Gap of a frustration-free condensate with 6 modes

N bosons with annihilators a, b, c, d, e, f have the Hamiltonian H/N, where H = B₁†B₁ + 2B₂†B₂ + 2B₃†B₃ and
B₁ = ae − 2bd
B₂ = af − cd
B₃ = 2bf − ce
Bound the least nonzero level Δ as N → ∞.

All bounds are rounded outwards (lower ones down, upper ones up).

H is a sum of positive terms hᵢⱼ, one for each pair of particles. On monomials in the creation operators it acts by differentiation, and is an integer matrix. It conserves n(b) + n(c) − n(d), n(b) + n(e) and n(c) + n(f). Two particles: H = [[1,−2], [−2,4]] on ae,bd; H = [[2,−2], [−2,2]] on af,cd; H = [[8,−4], [−4,2]] on bf,ce; and H = 0 on any other pair. So a pair term has norm 10.

Upper bounds. A condensate φ on which every B vanishes has zero energy. Move one boson to an eigenvector of the weighted sum of ∇B∇Bᵀ/|φ|². That state is an eigenstate of H/N up to an error of order 1/√N, so each nonzero eigenvalue x is at least Δ. A search for condensates with low x gave these examples. By amplitudes a:b:c:d:e:f,
1:0:0:0:0:0 has [[0,0,0,0,0,0], [0,0,0,0,0,0], [0,0,0,0,0,0], [0,0,0,0,0,0], [0,0,0,0,1,0], [0,0,0,0,0,2]], x⁴(x − 1)(x − 2) = 0, so Δ ≤ 1.
0:0:0:0:1:0 has [[1,0,0,0,0,0], [0,0,0,0,0,0], [0,0,2,0,0,0], [0,0,0,0,0,0], [0,0,0,0,0,0], [0,0,0,0,0,0]], x⁴(x − 1)(x − 2) = 0, so Δ ≤ 1.
12:1:0:0:0:0 has [[0,0,0,0,0,0], [0,0,0,0,0,0], [0,0,0,0,0,0], [0,0,0,4,−24,0], [0,0,0,−24,144,0], [0,0,0,0,0,296]]/145, x⁴(145x − 148)(145x − 296) = 0, so Δ ≤ 148/145.
6:0:1:0:0:0 has [[0,0,0,0,0,0], [0,0,0,0,0,0], [0,0,0,0,0,0], [0,0,0,2,0,−12], [0,0,0,0,38,0], [0,0,0,−12,0,72]]/37, x⁴(37x − 38)(x − 2) = 0, so Δ ≤ 38/37.
12:0:0:1:0:0 has [[0,0,0,0,0,0], [0,4,0,0,−24,0], [0,0,2,0,0,−24], [0,0,0,0,0,0], [0,−24,0,0,144,0], [0,0,−24,0,0,288]]/145, x⁴(145x − 148)(x − 2) = 0, so Δ ≤ 148/145.
0:0:0:0:6:1 has [[38,0,0,0,0,0], [0,8,−24,0,0,0], [0,−24,72,0,0,0], [0,0,0,0,0,0], [0,0,0,0,0,0], [0,0,0,0,0,0]]/37, x⁴(37x − 38)(37x − 80) = 0, so Δ ≤ 38/37.

Lower bounds. H² sums products of pair terms that coincide (≥ 0), share one particle (T) or are disjoint (R ≥ 0). If T + tR ≥ κH for n particles and some fixed t, averaging over the n-subsets of N particles gives T + tR(n − 3)/(N − 3) ≥ κH(N − 2)/(n − 2). For large N the left side is at most H², so Δ ≥ κ/(n − 2). For n = 3, κ is the least generalized eigenvalue away from the zero mode. On the classes of connected states on which H acts, leaving out repeated spectra:
a²e,abd: H = [[2,−2], [−4,4]], T = [[2,−2], [−4,4]], κ = 1
a²f,acd: H = [[4,−2], [−4,2]], T = [[8,−4], [−8,4]], κ = 2
abe,b²d: H = [[1,−4], [−2,8]], T = [[4,−16], [−8,32]], κ = 4
abf,ace,bcd: H = [[10,−4,−2], [−4,3,−2], [−2,−2,6]], T = [[32,−8,−16], [−8,4,0], [−16,0,16]], (7κ − 8)(κ − 4) = 0, κ = 8/7
aef,bdf,cde: H = [[3,−2,−2], [−2,12,−4], [−2,−4,4]], T = [[4,−12,2], [−12,64,−20], [2,−20,8]], 2κ² − 12κ + 7 = 0, κ = (6 − √22)/2
b²f,bce: H = [[16,−4], [−8,2]], T = [[128,−32], [−64,16]], κ = 8
So Δ ≥ 0.654.
For n = 4, t = 1, κ is the least generalized eigenvalue away from the zero mode. On the worst classes of connected states on which H acts, leaving out repeated spectra:
a³e,a²bd: H = [[3,−2], [−6,4]], T + R = [[6,−4], [−12,8]], κ = 2
a³f,a²cd: H = [[6,−2], [−6,2]], T + R = [[24,−8], [−24,8]], κ = 4
a²be,ab²d: H = [[2,−4], [−4,8]], T + R = [[10,−20], [−20,40]], κ = 5
a²bf,a²ce,abcd: H = [[12,−4,−2], [−4,4,−2], [−4,−4,6]], T + R = [[72,−16,−20], [−16,10,−2], [−40,−4,24]], 4κ² − 35κ + 58 = 0, κ = (35 − 3√33)/8
a²e²,abde,b²d²: H = [[4,−2,0], [−8,5,−8], [0,−2,16]], T + R = [[12,−8,16], [−32,32,−128], [16,−32,192]], κ² − 15κ + 32 = 0, κ = (15 − √97)/2
a²ef,abdf,acde,bcd²: H = [[6,−2,−2,0], [−4,14,−4,−4], [−4,−4,5,−4], [0,−2,−2,12]], T + R = [[26,−22,−6,16], [−44,120,−20,−72], [−12,−20,24,−32], [16,−36,−16,104]], 27κ³ − 535κ² + 3158κ − 5512 = 0, κ = 3.200
a²f²,acdf,c²d²: H = [[8,−2,0], [−8,4,−8], [0,−2,8]], T + R = [[48,−16,16], [−64,32,−64], [16,−16,48]], (κ − 4)(κ − 8) = 0, κ = 4
abcf,ac²e,bc²d: H = [[10,−8,−4], [−4,5,−2], [−2,−2,8]], T + R = [[52,−32,−40], [−16,16,0], [−20,0,40]], 9κ² − 82κ + 160 = 0, κ = (41 − √241)/9
abef,ace²,b²df,bcde: H = [[11,−8,−4,−2], [−4,6,0,−2], [−2,0,24,−4], [−2,−4,−8,8]], T + R = [[72,−48,−104,2], [−24,26,32,−10], [−52,32,416,−84], [2,−20,−168,60]], 12κ³ − 320κ² + 2101κ − 3827 = 0, κ = 3.171
abf²,acef,bcdf,c²de: H = [[20,−4,−2,0], [−8,5,−2,−4], [−4,−2,14,−8], [0,−2,−4,8]], T + R = [[264,−56,−52,32], [−112,36,4,−20], [−104,4,132,−88], [32,−10,−44,48]], 12κ³ − 304κ² + 2187κ − 4286 = 0, κ = 3.212
adef,bd²f,cd²e: H = [[3,−4,−4], [−2,16,−4], [−2,−4,6]], T + R = [[12,−40,−4], [−20,160,−40], [−2,−40,24]], (5κ − 14)(κ − 10) = 0, κ = 14/5
ae²f,bdef,cde²: H = [[4,−2,−2], [−4,12,−8], [−2,−4,6]], T + R = [[10,−14,4], [−28,84,−56], [4,−28,24]], (5κ − 8)(κ − 7) = 0, κ = 8/5
aef²,bdf²,cdef: H = [[5,−2,−2], [−2,20,−4], [−4,−8,4]], T + R = [[16,−24,−2], [−24,256,−52], [−4,−104,28]], 3κ² − 47κ + 110 = 0, κ = (47 − √889)/6
So Δ ≥ 4/5.

Lower bounds on Δ as n grows. Knabe's version uses only the n-particle gap ε and the pair term's norm, and the other columns are κ/(n − 2):
n | largest matrix | gap ε of H ≥ | Knabe (ε − 10)/(n − 2) | t = 0 | t = 1 | t = 100 | seconds
3 | 3 | 5.227 | none | 0.654 | 0.654 | 0.654 | 0.1
4 | 4 | 6.417 | none | 4/5 | 4/5 | 4/5 | 0.3
5 | 5 | 7.575 | none | 0.882 | 0.882 | 0.882 | 0.5
7 | 8 | 9.821 | none | 0.965 | 0.965 | 0.965 | 1
10 | 14 | 13 | 3/8 | 1 | 1 | 1 | 4

So Δ = 1 exactly. A worst state (uncertified) at n = 10, t = 100 has mean composition 87:3:≈0:3:7:≈0%, against 100:0:0:0:0:0% for the nearest tied best condensate above.